Quantum bond vibrations in a C₂₁H₁₅⁻ skeleton with one five-membered ring and three six-membered rings

In a Su–Schrieffer–Heeger model without Coulomb terms, 22 π electrons in all, each of spin ½, move on 21 carbon atoms, bonded along 1–2–3–4–5–6–1, 2–21–20–19–3, 4–7–8–9–10–11–12–7, 11–13–14–15–16–17–18–13. The one-electron matrix h has −t on each of the 24 bonds, and each t is the coordinate of its own untruncated oscillator, with the potential (t − 1)²/κ and the quantum ω. In units of an unstrained bond's hopping, κ = 0.5 and ω = 0.2. Enclose the ground energy E, counted from the free oscillators' zero-point energy.

Bounds are rounded outwards (lower ones down, upper ones up), and both terms of a bond's energy are rounded so as to lower it. The tables' gaps come from the printed numbers.

At t = 1, det(x + h) = (x − 1)(x + 1)(x² − 2)(x¹⁷ − 21x¹⁵ + 178x¹³ − 2x¹² − 786x¹¹ + 28x¹⁰ + 1953x⁹ − 144x⁸ − 2763x⁷ + 340x⁶ + 2153x⁵ − 380x⁴ − 839x³ + 186x² + 126x − 32). The occupied Hückel levels are −2.444, −2.256, −1.952, −1.600, −1.414, −1.231, −1.000, −0.886, −0.728, −0.696, −0.270, which before rounding give −28.957. A Lewis structure that doubles 1–2, 3–19, 4–5, 7–12, 8–9, 10–11, 13–18, 14–15, 16–17, 20–21, at t = 1.5, gives E ≤ −10·2.5 = −25.

At any geometry the electrons' energy is at least −tr|X| + μ, with X = h − μ, and tr|X| ≤ tr(A + XA⁻¹X)/2 for every matrix A > 0. That is quadratic in the t's, so H lies above a set of softened harmonic oscillators. For μ = 0 and a diagonal A, each atom adds −A/2. A bond gains −ct², with c the mean of 1/A on its two atoms, and its ground energy is −c/(1 − κc) + (ω/2)(√(1 − κc) − 1).
A = 2, as in McClelland's bound, gives E ≥ −21·1 − 24(0.6667 + 0.0134) = −37.3224. Better, take A = 1.9 on the 15 atoms with two bonds and 2.3 on the six atoms with three bonds:
ten bonds of type 2–2: c = 10/19, 1 − κc = 14/19, energy −0.7143 − 0.0142
ten bonds of type 2–3: c = 210/437, 1 − κc = 332/437, energy −0.6326 − 0.0129
four bonds of type 3–3: c = 10/23, 1 − κc = 18/23, energy −0.5556 − 0.0116
So E ≥ −(15·1.9 + 6·2.3)/2 − 10·0.7285 − 10·0.6455 − 4·0.5672 = −37.1588.

From above, relaxing the bonds to t = 1 + κp, with p the bond order, moves the levels to −3.13, −2.92, −2.57, −2.10, −1.83, −1.61, −1.34, −1.18, −0.97, −0.92, −0.38, at an elastic cost of 4.477. From the unrounded levels, that determinant gives E ≤ −33.423, and mixing in states with one phonon and one electron–hole pair gives E ≤ −33.532 (50 ms). The unrounded levels' HOMO–LUMO gap goes from 0.916 to 1.270. The tables give upper minus lower bound relative to the upper bound's gain over Hückel, here 4.575. The choice A = |X|, with μ at the Fermi level, makes the inequality exact at one geometry. At the relaxed one its diagonal is 1.69, 2.05, 2.02, 1.98, 1.71, 1.77, 2.05, 1.71, 1.79, 1.71, 2.04, 1.67, 2.04, 1.73, 1.78, 1.76, 1.78, 1.73, 1.68, 1.78, 1.68. The first two rows are worked above, and each later bound is a separate certificate with a full matrix A.
A | E ≥ | gap
a number | −37.3224 | 83%
by number of bonds | −37.1588 | 79%
|X| with every t ≈ 1.30 | −33.927 | 8.6%
|X| at the relaxed geometry | −33.882 | 7.7%
optimized (0.1 s) | −33.873 | 7.5%

At the relaxed geometry the comparison potential touches the true one and is convex, so for classical nuclei that geometry is the global minimum (to 10⁻⁶ in energy). The optimized A leaves frequencies of 0.74 to 0.88 times ω. Against the determinant it loses 0.450, 1.6% of that in the potential's minimum and 98.4% in zero-point energy, while the phonon admixture gains 0.109. Uncertified:
bonds | Hückel p | relaxed t | mean t in the lower bound
1–2 | 0.55 | 1.27 | 1.27
1–6 | 0.71 | 1.37 | 1.36
2–3 | 0.49 | 1.25 | 1.24
2–21 | 0.56 | 1.28 | 1.28
3–4 | 0.51 | 1.25 | 1.25
3–19 | 0.58 | 1.29 | 1.29
4–5 | 0.67 | 1.35 | 1.34
4–7 | 0.39 | 1.18 | 1.18
5–6 | 0.61 | 1.29 | 1.30
7–8, 10–11 | 0.61 | 1.31 | 1.30
7–12 | 0.62 | 1.32 | 1.31
8–9 | 0.67 | 1.34 | 1.33
9–10 | 0.67 | 1.33 | 1.33
11–12 | 0.63 | 1.32 | 1.31
11–13 | 0.37 | 1.17 | 1.17
13–14, 13–18 | 0.62 | 1.31 | 1.31
14–15, 17–18 | 0.68 | 1.34 | 1.34
15–16, 16–17, 20–21 | 0.66 | 1.33 | 1.33
19–20 | 0.65 | 1.33 | 1.32

one change | range of relaxed t | E ≥, relaxed A | E ≥, optimized A | E ≤ | gap
ω = 0.03 | as above | −33.493 | −33.492 | −33.441 | 1.1%
ω = 0.3 | as above | −34.111 | −34.093 | −33.579 | 11%
ω = 0.5 | as above | −34.569 | −34.522 | −33.663 | 18%
ω = 1 | as above | −35.714 | −35.553 | −33.830 | 35%
κ = 0.1 | 1.04 to 1.07 | −29.954 | −29.953 | −29.875 | 8.5%
κ = 0.2 | 1.07 to 1.14 | −30.944 | −30.942 | −30.792 | 8.2%
κ = 0.3 | 1.10 to 1.22 | −31.928 | −31.924 | −31.706 | 7.9%
κ = 1.2 | 1.35 to 1.92 | −40.624 | −40.597 | −39.906 | 6.3%
κ = 1.5 | 1.41 to 2.18 | −43.489 | −43.454 | −42.637 | 6.0%